The mixture A₂B₂C in a one-dimensional trap, with contact forces

Two bosons A of mass 6, two bosons B of mass 1 and one particle C of mass 1 move in ℝ, each with p²/2m + ½mx² (ħ = ω = 1). A pair at distance r has V = δ(r) for AA, V = 2δ(r) for AB, V = 0.5δ(r) for AC, V = 0.5δ(r) for BB and V = 0.5δ(r) for BC. E is the ground-state energy.

Bounds, including those on the pairs' levels, are rounded outwards (lower ones down, upper ones up). The gap and its percentage come from the printed numbers.

The total mass is 12 + 2 + 1 = 15. Post's identity makes H − 1/2 a sum of pair terms ½wp² + ½kr² + V, with k = mm′/15 and w = (m + m′)²/(15mm′). For gδ(r) the lowest level is η√(wk), where 2Γ(¾ − η/2)/Γ(¼ − η/2) = −γ and γ = g/(w³k)^¼.
pair | number | k | w | √(wk) | γ | η | level ≥
AA | 1 | 12/5 | 4/15 | 0.8000 | 2.165 | 1.1054 | 0.8843
AB | 4 | 2/5 | 49/90 | 0.4667 | 3.968 | 1.2515 | 0.5840
AC | 2 | 2/5 | 49/90 | 0.4667 | 0.9920 | 0.8906 | 0.4156
BB | 1 | 1/15 | 4/15 | 0.1333 | 2.652 | 1.1584 | 0.1544
BC | 2 | 1/15 | 4/15 | 0.1333 | 2.652 | 1.1584 | 0.1544
So E ≥ 0.5 + 0.8843 + 4 × 0.5840 + 2 × 0.4156 + 0.1544 + 2 × 0.1544 = 5.0147.

The internal kinetic energy of A₂ and B₂ can be reshared, since any normalized mix of pᵢ − P/N, pⱼ − P′/N′ and two species' relative momentum is conjugate to r, with P and P′ their total momenta. A share s from N bosons of total mass M gives like pairs w = 4s/M, and n unlike pairs √w = Σ√(s(N − 1)²/Mn) + √((M + M′)²/15MM′n). A gives 0.759 (was 4/5) to AA, 0.21 (was 2/15) to AB and 0.031 (was 1/15) to AC; B gives 0.836 (was 4/5) to AB, 0.112 (was 2/15) to BB and 0.052 (was 1/15) to BC (90 ms to optimize).
pair | w, rounded down | √(wk) | γ | η | level ≥
AA | 0.759 × 1/3 ≥ 0.25300 | 0.7792 | 2.2522 | 1.1160 | 0.8695
AB | [√(0.21 × 1/48) + √(0.836 × 1/8) + √(49/360)]² ≥ 0.57508 | 0.47962 | 3.8082 | 1.24290 | 0.5961
AC | [√(0.031 × 1/24) + √(169/360)]² ≥ 0.51998 | 0.4561 | 1.0268 | 0.8997 | 0.4103
BB | 0.112 × 2 ≥ 0.22400 | 0.1222 | 3.022 | 1.1906 | 0.1454
BC | [√(0.052 × 1/4) + √(3/20)]² ≥ 0.25131 | 0.1294 | 2.772 | 1.1695 | 0.1513
Now E ≥ 0.5 + 0.8695 + 4 × 0.5961 + 2 × 0.4103 + 0.1454 + 2 × 0.1513 = 5.0225.

From above take exp(−½Σar²), with a = 1.14 for AA, 0.125 for AB, 0.273 for AC, 0.0449 for BB and 0.0242 for BC. A pair has ⟨r²⟩ = (1/2)R and ⟨δ⟩ = 1/√(πR), where R is its resistance in a network of conductances a. Modes within A have stiffness 2 × 1.14 + 2 × 0.125 + 1 × 0.273 = 2.803 and within B have stiffness 2 × 0.125 + 2 × 0.0449 + 1 × 0.0242 = 0.364. Energies are rounded up.
pair | R | (1/4)a(1/m + 1/m′) | (1/4)kR | ⟨V⟩ | all such pairs
AA | 2/2.803 ≈ 0.71352 | 0.0950 | 0.4282 | 0.6680 | 1.1912
AB | (1/2)/2.803 + (1/2)/0.364 + 1/0.5445 ≈ 3.389 | 0.0365 | 0.3389 | 0.6130 | 3.9536
AC | (1/2)/2.803 + 1/0.5901 ≈ 1.873 | 0.0797 | 0.1873 | 0.2062 | 0.9464
BB | 2/0.364 ≈ 5.495 | 0.0225 | 0.0916 | 0.1204 | 0.2345
BC | (1/2)/0.364 + 1/0.3094 ≈ 4.606 | 0.0121 | 0.0768 | 0.1315 | 0.4408
With the centre of mass, E ≤ 7.2665.

So 5.0225 ≤ E ≤ 7.2665. The gap 2.2440 is 57% of the trial state's Σ|⟨V⟩| = 3.92, and resharing gained little. Gaussians of the unrounded widths overshoot the reshared levels by totals of 0.3153 for AA, 1.5929 for AB, 0.1052 for AC, 0.0768 for BB and 0.1413 for BC, leaving 0.0125 for the trial state's extra kinetic energy and rounding.

Changing only AB gives:
V for AB | A's share to AB | Post | reshared | upper
−2δ(r) | 0.912 | −11.987 | −8.813 | −2.242
δ(r) | 0.132 | 4.697 | 4.700 | 5.943
4δ(r) | 0.28 | 5.227 | 5.254 | 9.468